Free energy of the spin-½ Heisenberg antiferromagnet on the dual bow-tie lattice with two types of bond at T = 4

The infinite dual bow-tie lattice has sites A, B and C in each cell (x,y). With a bare letter meaning cell 0, the bonds of type 1 are the translates of A–B, A–B(1,0) and A–C(0,−1); those of type 2 are the translates of B–C and B–C(−1,0). Each site has Pauli matrices σ = (X, Y, Z), and H is the sum of σᵢ·σⱼ over bonds of type 1 and (1/2) σᵢ·σⱼ over bonds of type 2. Bound f = −T ln tr e^(−H/T) per site.

Bounds are rounded outwards (lower ones down, upper ones up). Gaps and their scale Δ come from the printed numbers, and Δ is rounded up.

Cover the lattice with copies of a tile of N sites. The product of their Gibbs states gives Nf ≤ −T ln tr e^(−H_tile/T) + ⟨cut bonds⟩ (Gibbs–Bogoliubov).

The tile 1 = C(0,−1), 2 = A, 3 = B has these levels.
total spin 1/2: −4, 0
total spin 3/2: 2
The trace is 2e^(1) + 2 + 4e^(−1/2) ≈ 9.8627, and the cut bonds average zero, so f ≤ −3.0516.

The tile 1 = C(−1,−1), 2 = C(0,−1), 3 = A(−1,0), 4 = B(−1,0), 5 = A, 6 = B, repeated by (2,0) and (0,1), has these levels.
total spin 0: the characteristic polynomial has the factor E³ + 9E² − E − 89, and the levels are −7.585, −3 − 2√3, −4.205, −3 + 2√3, 2.790
total spin 1: the characteristic polynomial has the factor E⁵ + 7E⁴ − 26E³ − 86E² + 89E + 207, and the levels are −8.751, −5, −1 − 2√2, −2.335, −1.458, −1, −1 + 2√2, 1.913, 3.632
total spin 2: the characteristic polynomial has the factor E³ − 3E² − 13E + 31, and the levels are −3.429, −1, 2.078, 3, 4.350
total spin 3: 5
With them unrounded, the trace is 3e^(2.19) + e^(1.90) + e^(1.62) + 3e^(5/4) + e^(1.05) + … ≈ 106.72, so f ≤ −3.1134.

These are the bounds from the tiles found to keep the most squared coupling, with times that leave out that search.
N | bonds kept | f ≤ | time
3 | 2 of 5 | −3.0516 | <0.01 s
6 | 5 of 10 | −3.1134 | 0.01 s
9 | 8 of 15 | −3.1341 | 0.04 s
12 | 11 of 20 | −3.1445 | 1 s

Now order the sites by y, then x, then letter. Give each a shield, a few earlier sites, and let h be its bonds to earlier sites. By strong subadditivity, f is at least the mean over sites of ⟨h⟩ − T[S(site and shield) − S(shield)]. Each term alone is at least −T ln λmax(R), where R is e^(−h/T) traced over the site.
A has the earlier neighbour C(0,−1), and R = 2.227. Its shield then grows by A(−1,0), C(−1,0), C(1,−1), C(2,−1), C(3,−1).
B has the earlier neighbours A, C(−1,0), A(−1,0), and R has eigenvalues 2.051 (×2), 2.371 (×2), 2.834 (×4). Its shield then grows by C(1,−1), C(2,−1), C(−2,0).
C has the earlier neighbour B, and R = 2.051. Its shield then grows by A, C(1,−1), C(−1,0), C(2,−1), C(−2,0).
So −(4/3) ln(2.227 × 2.834 × 2.051) gives f ≥ −3.42. The Markov entropy decomposition instead minimizes that mean over density matrices that agree wherever their images under H's symmetries overlap, with shields grown to k sites. Its gap to the best tiling's f ≤ −3.1445 is given relative to Δ = 0.488, the most that the best lower bound lets f lie below −T ln 2.
k | unknown averages | f ≥ | gap/Δ | time
1 | 10 | −3.3836 | 49% | 0.2 s
2 | 11 | −3.2934 | 31% | 0.1 s
3 | 21 | −3.2698 | 26% | 0.1 s
4 | 64 | −3.2607 | 24% | 0.2 s
5 | 245 | −3.2606 | 24% | 1 s
6 | 965 | −3.2605 | 24% | 9 s

These are some uncertified averages in the density matrices that attain those bounds, with a dash where none of them holds the sites.
average | k = 1 | k = 2 | k = 6
⟨XX⟩ on A, B | −0.356 | −0.297 | −0.283
⟨XX⟩ on A, C(0,−1) | −0.300 | −0.300 | −0.300
⟨XX⟩ on B, C | −0.215 | −0.180 | −0.135
⟨ZZ⟩ on A, A(−1,0) | 0.333 | 0.113 | 0.061
⟨ZZ⟩ on C(0,−1), A(−1,0) | – | −0.285 | −0.019
⟨ZZ⟩ on A, C(−1,0) | 0.282 | 0.293 | 0.031
⟨ZZ⟩ on C(−1,0), A(−1,0) | 0.282 | 0.060 | 0.058

For comparison, the high-temperature series −T ln 2 − (7/4)T⁻¹ − (13/12)T⁻² + (181/96)T⁻³ is no bound. It is set beside the bounds on f here.
T | k = 5 ≥ | tiles ≤ | series
16 | −11.204 | −11.179 | −11.204
8 | −5.780 | −5.728 | −5.777
4 | −3.261 | −3.144 | −3.248
2 | −2.354 | −2.074 | −2.296
1 | −2.247 | −1.723 | −1.641